Thermal magnetization of the spin-½ Heisenberg antiferromagnet in a field on the three-leg ladder at T = 5

The infinite three-leg ladder has sites A, B and C in each cell (x). With a bare letter meaning cell 0, the bonds of type 1 are the translates of A–A(1), B–B(1) and C–C(1); those of type 2 are the translates of A–B and B–C. Each site has Pauli matrices σ = (X, Y, Z), and H is the sum of σᵢ·σⱼ over bonds of type 1, (1/2) σᵢ·σⱼ over bonds of type 2 and −4 Zᵢ over sites. Bound ⟨Z₁⟩, where spin 1 is on A, in any equilibrium state at temperature T = 5 that has all of H's symmetries.

Bounds are rounded outwards (lower ones down, upper ones up), unless marked "about". Gaps come from the printed numbers.

In equilibrium no local operator a can lower the free energy, which gives the energy–entropy balance ⟨a†[H,a]⟩/T ≥ ⟨a†a⟩ ln(⟨a†a⟩/⟨aa†⟩). The right side is convex, and so at least its tangent (1 + t)⟨a†a⟩ − c⟨aa†⟩ whenever c ≥ eᵗ.

Number the nearby sites 2 = A(1), 3 = A(−1), 4 = B, 5 = A(2), 6 = B(1). Then [H, X₁] = −2iZ₁Y₂ − 2iZ₁Y₃ + 2iY₁Z₂ + 2iY₁Z₃ − iZ₁Y₄ + iY₁Z₄ − 8iY₁ and [H, Z₁] = −2iY₁X₂ − 2iY₁X₃ + 2iX₁Y₂ + 2iX₁Y₃ − iY₁X₄ + iX₁Y₄, and so on. Symmetry, with complex conjugation, reduces the averages needed below to m₁ = ⟨Z₁⟩, m₂ = ⟨X₁X₂⟩, m₃ = ⟨Z₁Z₂⟩, m₄ = ⟨X₁X₄⟩, m₅ = ⟨Z₁Z₄⟩, m₆ = ⟨Z₄⟩, m₇ = ⟨Z₂Z₃⟩ and m₈ = ⟨X₂X₃⟩. Each inequality is scaled to whole numbers.

For a lower bound:
a = X₂ + iY₂ has ⟨a†a⟩ = 2 − 2m₁, ⟨aa†⟩ = 2 + 2m₁ and ⟨a†[H,a]⟩ = −16 + 24m₁ − 8m₂ − 8m₃ − 2m₄ − 2m₅ + 2m₆, and with t = 0, c = 1 gives −8 + 22m₁ − 4m₂ − 4m₃ − m₄ − m₅ + m₆ ≥ 0.
The positive operator (1 − Z₄)(1 − Z₁) gives 1 − m₁ + m₅ − m₆ ≥ 0.
The positive operator (1 + Z₂Z₃)(1 + Z₁Z₃) gives 1 + 2m₃ + m₇ ≥ 0.
The positive operator (1 − X₂X₃)(1 − Y₂Y₃) gives 1 − m₇ − 2m₈ ≥ 0.
The positive operator (1 + X₂X₃)(1 + X₁X₃) gives 1 + 2m₂ + m₈ ≥ 0.
Added with weights 1, 1, 1, 1, 2, these make −3 + 21m₁ − 2m₃ − m₄ ≥ 0. As no m exceeds 1 in size, m₁ ≥ 0.

For an upper bound:
a = X₂ − iY₂ has ⟨a†a⟩ = 2 + 2m₁, ⟨aa†⟩ = 2 − 2m₁ and ⟨a†[H,a]⟩ = 16 + 8m₁ − 8m₂ − 8m₃ − 2m₄ − 2m₅ − 2m₆, and with t = 3/2, c = 9/2 gives 18 − 31m₁ − 4m₂ − 4m₃ − m₄ − m₅ − m₆ ≥ 0.
The positive operator (1 + X₁X₃)(1 + Y₁Y₃) gives 1 + 2m₂ − m₃ ≥ 0.
The positive operator (1 − Z₃)(1 − Z₁) gives 1 − 2m₁ + m₃ ≥ 0.
Added with weights 1, 2, 6, these make 26 − 43m₁ − m₄ − m₅ − m₆ ≥ 0. As no m exceeds 1 in size, m₁ ≤ 29/43, about 0.674.

Imposing this for every a on k connected sites, at 12 equally spaced t up to ±2.2, with stationarity and positive density matrices on k + 1 sites, is a semidefinite program. Gaps are relative to a 14-site cluster's uncertified 0.46.
k | shapes of k sites | unknown averages | m₁ ≥ | m₁ ≤ | gap | time
1 | 2 | 8 | −0.060 | 0.633 | 151% | 0.1 s
2 | 3 | 33 | 0.324 | 0.550 | 49% | 0.4 s
3 | 5 | 186 | 0.380 | 0.522 | 31% | 12 s

At k = 3, the range is [−1.000, 1.000] without the balance inequalities, [0.375, 0.747] with only the negative t, [0.302, 0.523] with only the positive t, and [0.358, 0.530] with four t up to ±1.8. Leaving out stationarity gives [0.377, 0.523]. At other temperatures, with the t spaced to suit, it is [0.168, 0.181] at T = 20, [0.277, 0.324] at T = 10, [0.412, 0.719] at T = 5/2 and [0.366, 0.840] at T = 5/4.